Ising model on the square lattice of alternating rows: how to share the energy among clusters

The infinite square lattice of alternating rows consists of the integer points (x, y), of type A for even y and B for odd y, with metric R² = x² + y². Each site has a spin σ = ±1, and H = Σ J σᵢσⱼ, counting each pair once, with couplings labelled by symmetry class.

class | R² | example | pairs per site
1 | 1 | (0,0) to (0,1), A–B | 1
1′ | 1 | (0,0) to (1,0), A–A | 1/2
1″ | 1 | (0,1) to (1,1), B–B | 1/2

Bound the ground-state energy per site, E₀, for (J₁, J₁′, J₁″) = (4, 3, −3) and (8, −6, 7).

With spatial averages C = ⟨σᵢσⱼ⟩, the energy per site is E = J₁C₁ + (1/2)J₁′C₁′ + (1/2)J₁″C₁″. If a cluster's energy ε averages to E over its symmetry images, then E₀ ≥ min ε. Equal shares divide each coefficient by the number of such terms in the cluster. Optimized shares, from a linear program, move weight between terms that are congruent under the lattice's symmetries. Consistent marginals also allow differences of congruent products that are not in H, which average to zero too. Every bound is checked exactly on all states. The clusters need not be nested, and a site's letter also stands for its value.

sites | cluster | terms in C₁, C₁′, C₁″ | states up to symmetry
4 | a (0,0), b (1,0), c (0,1), d (1,1) | 2, 1, 1 | 10
6 | a (0,0), b (1,0), c (0,1), d (1,1), e (0,2), f (1,2) | 4, 2, 1 | 24
8 | a (0,−1), b (1,−1), c (0,0), d (1,0), e (0,2), f (1,2), g (0,3), k (1,3) | 4, 2, 2 | 76
9 | a (0,−1), b (1,−1), c (2,−1), d (0,0), e (1,0), f (2,0), g (0,1), k (1,1), l (2,1) | 6, 2, 4 | 168
12 | a (−1,−1), b (0,−1), c (1,−1), d (2,−1), e (−1,0), f (0,0), g (1,0), k (2,0), l (−1,1), m (0,1), o (1,1), p (2,1) | 8, 3, 6 | 1120

The 4-site cluster can be checked by hand. The table below lists its states up to symmetry and a flip of all spins, with their sums of the terms in C₁, C₁′, C₁″, and their energies.
For (4, 3, −3), equal shares for (C₁, C₁′, C₁″) are (2, 3/2, −3/2), which gives ε₁ ≥ −4.
For (8, −6, 7), equal shares are (4, −3, 7/2), which gives ε₂ ≥ −17/2.

abcd | sums of its terms | 2ε₁ | 2ε₂
++++ | 2, 1, 1 | 8 | 17
+++− | 0, 1, −1 | 6 | −13
++−− | −2, 1, 1 | −8 | −15
+−++ | 0, −1, 1 | −6 | 13
+−+− | 2, −1, −1 | 8 | 15
+−−+ | −2, −1, −1 | −8 | −17

For (4, 3, −3), take σ = +1 on type A and σ = −1 on type B. Its moments (C₁, C₁′, C₁″) are (−1, 1, 1), so E₀ ≤ −4. The table gives a lowest state of each cluster under equal shares, and its lower bounds. Gaps, in brackets, are relative to the ordering energy (a uniformly random configuration’s energy minus this one’s), 4. Consistent marginals gain nothing over optimized shares on these clusters. An entry “same” repeats the bound to its left.

sites | lowest state | equal | optimized
4 | ++−− | −4 | same
6 | ++−−++ | −4 | same
8 | ++−−++−− | −4 | same
9 | +++−+−+++ | −13/3 (8.3%) | −4
12 | ++++−+−−++++ | −4 | same

So E₀ = −4. On 9 sites equal shares pick +++−+−+++, which, averaged over the cluster's symmetries, gives ⟨be⟩ = 1 but ⟨ad⟩ = −1, although these are congruent.

For (8, −6, 7), take σ = −1 only where x + y ≡ 0 mod 2 (4-site cell). Its moments are (−1, −1, −1), so E₀ ≤ −17/2. Gaps, in brackets, are relative to the ordering energy, 17/2. Consistent marginals gain nothing over optimized shares on these clusters.

sites | lowest state | equal | optimized
4 | +−−+ | −17/2 | same
6 | +−−++− | −17/2 | same
8 | +−−++−−+ | −17/2 | same
9 | +−+−−−+−+ | −55/6 (7.8%) | −17/2
12 | +−+−−++++−+− | −17/2 | same

So E₀ = −17/2.

The linear programs for the two largest clusters took 0.05 s on 9 sites and 0.4 s on 12 sites.